Bounds on the magnetization curve of the mixed-spin (1, 1/2) Heisenberg antiferromagnet on a 1/3-depleted simple cubic lattice, J = (2/3, 1/4, 1)

Spins 1 (A and B sites) and 1/2 (C sites) sit on an infinite simple cubic lattice with 1/3 of its sites removed. Its 3D cell has four sites (A, B, C1, C2), and B(−1,0,0) is B shifted by (−1,0,0) cells. Each cell's seven bonds form three symmetry classes:
class 1, J₁ = 2/3: A–B, A–B(−1,0,0), A–B(0,−1,0), A–B(−1,−1,0) (making sheets)
class 2, J₂ = 1/4: C1–C2 (making dimers)
class 3, J₃ = 1: A–C1, A–C2(0,0,−1) (making three-site paths)
H = Σ J Sᵢ·Sⱼ − h Σ Sᶻᵢ counts each bond once, with ħ = 1. Bound the ground-state energy per site e at every h ≥ 0, and the field h* at which all spins become polarized.

Decimal bounds and ranges are rounded outwards (lower ends down, upper ends up). Gaps and the trial energy's size come from the rounded bounds.

Let c₁, c₂, c₃ be the mean of ⟨S·S⟩ over each class, and m that of ⟨Sᶻ⟩, which by site letter is m = (1/4)m(A) + (1/4)m(B) + (1/2)m(C). Then e = (2/3)c₁ + (1/16)c₂ + (1/2)c₃ − hm. A piece with total spin T has Tᶻ ≤ T, so any rising line under its levels, plotted against T, is an operator inequality in Tᶻ. Averaged over the piece's symmetry copies, it holds for these means in any state. S₁, S₂, … are a piece's spins as listed, and a sum of spins shares its letter with its quantum number.

The bond A–B has levels −2, −1, 1 at T = 0, 1, 2, so c₁ ≥ max[−2, m(A) + m(B) − 2, 2m(A) + 2m(B) − 3].
The bond C1–C2 has levels −3/4, 1/4 at T = 0, 1, so c₂ ≥ max[−3/4, 2m(C) − 3/4].
The bond C1–A has levels −1, 1/2 at T = 1/2, 3/2, so c₃ ≥ max[−1, (3/2)m(A) + (3/2)m(C) − 7/4].
(a) On the three-arm star {A, C1, C2(0,0,−1), B}, K = S₂+S₃+S₄ and T = S₁+K give S₁·K = (1/2)T(T+1) − (1/2)K(K+1) − 1. Its lowest level for each T is −2, −3, −1, 2 at T = 0, 1, 2, 3, and Tᶻ averages to m(A) + m(B) + 2m(C). So
  c₁ + 2c₃ ≥ max[−3, 2m(A) + 2m(B) + 4m(C) − 5, 3m(A) + 3m(B) + 6m(C) − 7].
(b) On the six-arm star {A, C1, C2(0,0,−1), B, B(−1,0,0), B(0,−1,0), B(−1,−1,0)}, K = S₂+…+S₇ and T = S₁+K give S₁·K = (1/2)T(T+1) − (1/2)K(K+1) − 1. Its lowest level for each T is −2, −3, −4, −5, −6, −1, 5 at T = 0, 1, 2, 3, 4, 5, 6, and Tᶻ averages to m(A) + 4m(B) + 2m(C). So
  4c₁ + 2c₃ ≥ max[−6, 5m(A) + 20m(B) + 10m(C) − 26, 6m(A) + 24m(B) + 12m(C) − 31].
(c) On the square {A, A(1,0,0), B, B(0,−1,0)} (opposite corners first), K = S₁+S₂, L = S₃+S₄ and T = K+L give K·L = (1/2)T(T+1) − (1/2)L(L+1) − (1/2)K(K+1). Its lowest level for each T is −6, −5, −3, 0, 4 at T = 0, 1, 2, 3, 4, and Tᶻ averages to 2m(A) + 2m(B). So
  4c₁ ≥ max[−6, 2m(A) + 2m(B) − 6, 4m(A) + 4m(B) − 7, 6m(A) + 6m(B) − 9, 8m(A) + 8m(B) − 12].

Minimizing e under these, with c₁ ≤ 1, c₂ ≤ 1/4, c₃ ≤ 1/2, |m(A)| ≤ 1, |m(B)| ≤ 1 and |m(C)| ≤ 1/2, gives a broken line:
h | optimal c₁, c₂, c₃ | optimal m(A), m(B), m(C) | e ≥
0 to 1/4 | −1, −3/4, −1 | −1/4, 1, 0 | −233/192 − (3/16)h
1/4 to 47/36 | −1, −1/2, −1 | −1/4, 1, 1/8 | −115/96 − (1/4)h
47/36 to 53/36 | −5/4, 1/8, −1/2 | −3/8, 7/8, 7/16 | −413/384 − (11/32)h
53/36 to 17/6 | −9/7, 1/4, −3/7 | −3/7, 6/7, 1/2 | −473/448 − (5/14)h
17/6 to 11/3 | −5/4, 1/4, −3/8 | −7/20, 17/20, 1/2 | −193/192 − (3/8)h
11/3 to 11/2 | −3/4, 1/4, −1/8 | 3/20, 17/20, 1/2 | −35/64 − (1/2)h
11/2 to 19/3 | 0, 1/4, 1/4 | 5/6, 2/3, 1/2 | 9/64 − (5/8)h
above 19/3 | 1, 1/4, 1/2 | 1, 1, 1/2 | 179/192 − (3/4)h
As e is concave in h, and its slope is at least −3/4, only the corners need proof, each by a positive combination of the inequalities. For example:
  h = 0: e = (1/16)c₂ + (1/9)(c₁ + 2c₃) + (5/18)(2c₁ + c₃) ≥ −3/64 − 1/3 − 5/6 = −233/192
  h = 17/6: e = (7/24)(−m(C)) + (1/16)(c₂ − 2m(C)) + (1/4)(c₁ + 2c₃ − 2m(A) − 2m(B) − 4m(C)) + (5/24)(2c₁ − m(A) − m(B)) ≥ −7/48 − 3/64 − 5/4 − 5/8 = −397/192
  h = 19/3: e = (37/24)(−m(C)) + (5/12)(c₁ − 2m(A) − 2m(B)) + (1/16)(c₂ − 2m(C)) + (1/4)(c₁ + 2c₃ − 3m(A) − 3m(B) − 6m(C)) ≥ −37/48 − 5/4 − 3/64 − 7/4 = −733/192

Trial states give upper bounds. In the cone state the spins have azimuth 0° at A, 180° at B, 180° at C1, 0° at C2, advancing by 0°, 0° and 180° per cell along the axes, and one polar angle θ. So e ≤ −(179/192) sin²θ + (179/192) cos²θ − (3/4)h cos θ, which is least at cos θ = (36/179)h, up to 1.
State 1 has A down and the rest up: c₁ = −1, c₂ = 1/4, c₃ = −1/2 and m = 1/4, so e ≤ −173/192 − (1/4)h.
State 2 has all spins up: c₁ = 1, c₂ = 1/4, c₃ = 1/2 and m = 3/4, so e ≤ 179/192 − (3/4)h.

The pieces are added one at a time below. Gaps are relative to 0.932, the size of the trial energy at h = 0. The last column is what the inequalities allow once e is at most the trial energy, before that is rounded.
h | e ≥ from bonds | with (a) | with (b) | with (c) | e ≤ | gap | m over its saturated value
0 | −1.881 | −1.631 | −1.214 | −1.214 | −0.932 (cone) | 30% | ≤ 0.53
1 | −2.068 | −1.818 | −1.464 | −1.448 | −1.151 (state 1) | 32% | ≤ 0.62
2 | −2.318 | −2.068 | −1.818 | −1.771 | −1.401 (state 1) | 40% | 0.12 to 0.73
3 | −2.652 | −2.318 | −2.218 | −2.131 | −1.651 (state 1) | 52% | 0.19 to 0.87
4 | −3.152 | −2.652 | −2.652 | −2.547 | −2.138 (cone) | 44% | 0.31 to 0.96
5 | −3.652 | −3.152 | −3.152 | −3.047 | −2.817 (state 2) | 25% | 0.46 to 1.00
6 | −4.152 | −3.652 | −3.652 | −3.610 | −3.567 (state 2) | 4.6% | 0.72 to 1.00

Above h = 19/3 the lower bound equals the polarized state's energy, so h* ≤ 19/3. The cone is lower than that state up to h = 179/36. Small tilts εu, with u = 5, −4, −1, 1 on A, B, C1, C2 and reversed with each step along the third axis, do better. As Σ(uᵢ − uⱼ)² is 324, 4 and 72 by class, they change a cell's energy by ε²/2 times hΣSᵢuᵢ² − ΣJSᵢSⱼ(uᵢ − uⱼ)² = 42h − 1009/4, which is negative for h < 1009/168. So 6.005 ≤ h* ≤ 6.334.